A Bose mixture of 10 + 2 particles with masses 1 and 1

In the 3D continuum (ħ = 1), 10 bosons A of mass 1 and 2 bosons B of mass 1 attract through −g/r, with g = 2 for AA, 1 for BB and 1 for AB. Bound the lowest energy E at zero total momentum.

Final and intermediate bounds are rounded outwards (lower ones down, upper ones up). Gaps come from the printed bounds.

1. Sharing the kinetic energy. Give like pairs k = (pᵢ − pⱼ)/2, and unlike ones, with i in A, k = xpᵢ − ypⱼ, where x + y = 1. Each k is conjugate to its pair's separation, so if the kinetic energy is Σ ak², H is a sum of hydrogen atoms, each at least −g²/(4a). Let S and S′ be each species' sum of p², and ±Q its total momentum. Then Σ k² is (10S − Q²)/4 over AA, (2S′ − Q²)/4 over BB, and 2x²S + 10y²S′ + 2xyQ² over AB. Matching the kinetic energy fixes the three a. The best x below comes from a scan.
x = 1/2: (1/6)(10S − Q²)/4 + (1/6)(2S′ − Q²)/4 + (1/6)(S/2 + 5S′/2 + Q²/2) = S/2 + S′/2,
so E ≥ −(45·2²/(1/6) + 1²/(1/6) + 20·1²/(1/6))/4 = −301.5.
x = 0.4: (53/289)(10S − Q²)/4 + (19/289)(2S′ − Q²)/4 + (75/578)(0.32S + 3.6S′ + 0.48Q²) = S/2 + S′/2,
so E ≥ −(45·2²/(53/289) + 1²/(19/289) + 20·1²/(75/578))/4 ≥ −287.8.

2. Local energy. For ψ > 0, E is at least the least Hψ/ψ (Barta). Take a product of e^(−cr) over pairs, with c = μg and μ the reduced mass. Every 1/r cancels, each pair leaves −c²/(2μ), and each angle leaves −w cos θ, with w the product of the corner's two c over its mass. Maximize each triangle's three angles together. With unit vectors eᵢ along the opposite sides, taken round the triangle, Σ wᵢ cos θᵢ = w₁w₂w₃(Σ 1/wᵢ² − |Σ eᵢ/wᵢ|²)/2. Drop the square, unless one 1/w outweighs the other two: then the maximum is on a line, the two larger w less the smallest. Here c = 1 for AA, 1/2 for BB and 1/2 for AB, and the pairs leave −45 − 1/4 − 20·(1/4) = −201/4.
120 triangles AAA: w = 1, 1, 1 give at most 3·1/2 = 1.5
90 triangles AAB: w = 1/2, 1/2, 1/4 give at most 1/2 + 1/2 − 1/4 = 0.75
Ten triangles ABB: w = 1/4, 1/4, 1/4 give at most 3·(1/4)/2 = 0.375
So E ≥ −201/4 − 120·1.5 − 90·0.75 − 10·0.375 = −301.5.

3. Product states. Any state bounds E from above, by −V²/(4T) after the best dilation, where V is its attraction and T its kinetic energy less the centre of mass's. N particles of mass m add N(1/m − 1/12)⟨p²⟩/2 to T. Clouds from e^(−ar) and e^(−br) have ⟨1/r₁₂⟩ = ab(a² + 3ab + b²)/(a + b)³, which is 5a/8 at a = b. For e^(−ar²/2) and e^(−br²/2) it's 2√(ab/(π(a + b))). T is 55/12 of an A's ⟨p²⟩ plus 11/12 of a B's.
With A in e^(−4r) and B in e^(−3r), T = (55/12)·16 + (11/12)·9 = 979/12 and V = 90·5·4/8 + 5·3/8 + 20·4·3·(4² + 3·4·3 + 3²)/7³ ≥ 269.55. So E ≤ −269.55²/(4·(979/12)) ≤ −222.6.
With A in e^(−5r²/2) and B in e^(−3r²/2), T = 1.5·((55/12)·5 + (11/12)·3) = 77/2 and V = (2/√π)(90·√(5/2) + √(3/2) + 20·√(15/8)) ≥ 192.85. So E ≤ −192.85²/(4·(77/2)) ≤ −241.5.

Result: −287.8 ≤ E ≤ −241.5. Relative to the trial state's total binding, 241.5, the gaps are 24.8% (shared kinetic energy at x = 1/2), 19.2% (shared kinetic energy at x = 0.4) and 24.8% (local energy). Alone, each species' energy is at least −N²(N − 1)mg²/16 (Hall–Post), or −225 − 1/4 in all, so mixing gains at least 16.2.

Second case. 10 bosons A of mass 1 and 2 bosons B of mass 1 attract through −g/r, with g = 1 for AA, 1 for BB and 4 for AB.

1. Sharing the kinetic energy.
x = 1/2: (1/6)(10S − Q²)/4 + (1/6)(2S′ − Q²)/4 + (1/6)(S/2 + 5S′/2 + Q²/2) = S/2 + S′/2,
so E ≥ −(45·1²/(1/6) + 1²/(1/6) + 20·4²/(1/6))/4 = −549.
x = 0.68: (101/1083)(10S − Q²)/4 + (443/1083)(2S′ − Q²)/4 + (625/2166)(0.9248S + 1.024S′ + 0.4352Q²) = S/2 + S′/2,
so E ≥ −(45·1²/(101/1083) + 1²/(443/1083) + 20·4²/(625/2166))/4 ≥ −398.5.

2. Local energy. Here c = 1/2 for AA, 1/2 for BB and 2 for AB, and the pairs leave −45·(1/4) − 1/4 − 20·4 = −183/2.
120 triangles AAA: w = 1/4, 1/4, 1/4 give at most 3·(1/4)/2 = 0.375
90 triangles AAB: w = 1, 1, 4 give at most (4·1 + 4·1 + 1/4)/2 = 4.125
Ten triangles ABB: w = 4, 1, 1 give at most (4·1 + 4·1 + 1/4)/2 = 4.125
So E ≥ −183/2 − 120·0.375 − 90·4.125 − 10·4.125 = −549.

3. Product states. T is 55/12 of an A's ⟨p²⟩ plus 11/12 of a B's.
With A in e^(−3r) and B in e^(−4r), T = (55/12)·9 + (11/12)·16 = 671/12 and V = 45·5·3/8 + 5·4/8 + 80·3·4·(3² + 3·3·4 + 4²)/7³ ≥ 257.60. So E ≤ −257.60²/(4·(671/12)) ≤ −296.6.
With A in e^(−3r²/2) and B in e^(−5r²/2), T = 1.5·((55/12)·3 + (11/12)·5) = 55/2 and V = (2/√π)(45·√(3/2) + √(5/2) + 80·√(15/8)) ≥ 187.58. So E ≤ −187.58²/(4·(55/2)) ≤ −319.8.

Result: −398.5 ≤ E ≤ −319.8. Relative to the trial state's total binding, 319.8, the gaps are 71.7% (shared kinetic energy at x = 1/2), 24.6% (shared kinetic energy at x = 0.68) and 71.7% (local energy). Alone, each species' energy is at least −N²(N − 1)mg²/16 (Hall–Post), or −225/4 − 1/4 in all, so mixing gains at least 263.3.

Third case. 10 bosons A of mass 1 and 2 bosons B of mass 1 attract through −g/r, with g = 4 for AA, 1 for BB and 2 for AB.

1. Sharing the kinetic energy.
x = 1/2: (1/6)(10S − Q²)/4 + (1/6)(2S′ − Q²)/4 + (1/6)(S/2 + 5S′/2 + Q²/2) = S/2 + S′/2,
so E ≥ −(45·4²/(1/6) + 1²/(1/6) + 20·2²/(1/6))/4 = −2403/2 ≥ −1202.
x = 3/8: (73/392)(10S − Q²)/4 + (17/392)(2S′ − Q²)/4 + (6/49)(9S/32 + 125S′/32 + 15Q²/32) = S/2 + S′/2,
so E ≥ −(45·4²/(73/392) + 1²/(17/392) + 20·2²/(6/49))/4 ≥ −1136.

2. Local energy. Here c = 2 for AA, 1/2 for BB and 1 for AB, and the pairs leave −45·4 − 1/4 − 20 = −801/4.
120 triangles AAA: w = 4, 4, 4 give at most 3·4/2 = 6
90 triangles AAB: w = 2, 2, 1 give at most 2 + 2 − 1 = 3
Ten triangles ABB: w = 1, 1/2, 1/2 give at most ((1/2)/(1/2) + (1/2)/(1/2) + (1/2)·(1/2))/2 = 1.125
So E ≥ −801/4 − 120·6 − 90·3 − 10·1.125 = −2403/2 ≥ −1202.

3. Product states. T is 55/12 of an A's ⟨p²⟩ plus 11/12 of a B's.
With A in e^(−4r) and B in e^(−3r), T = (55/12)·16 + (11/12)·9 = 979/12 and V = 180·5·4/8 + 5·3/8 + 40·4·3·(4² + 3·4·3 + 3²)/7³ ≥ 537.23. So E ≤ −537.23²/(4·(979/12)) ≤ −884.
With A in e^(−5r²/2) and B in e^(−3r²/2), T = 1.5·((55/12)·5 + (11/12)·3) = 77/2 and V = (2/√π)(180·√(5/2) + √(3/2) + 40·√(15/8)) ≥ 384.32. So E ≤ −384.32²/(4·(77/2)) ≤ −959.

Result: −1136 ≤ E ≤ −959. Relative to the trial state's total binding, 959, the gaps are 25.3% (shared kinetic energy at x = 1/2), 18.5% (shared kinetic energy at x = 3/8) and 25.3% (local energy). Alone, each species' energy is at least −N²(N − 1)mg²/16 (Hall–Post), or −900 − 1/4 in all, so mixing gains at least 58.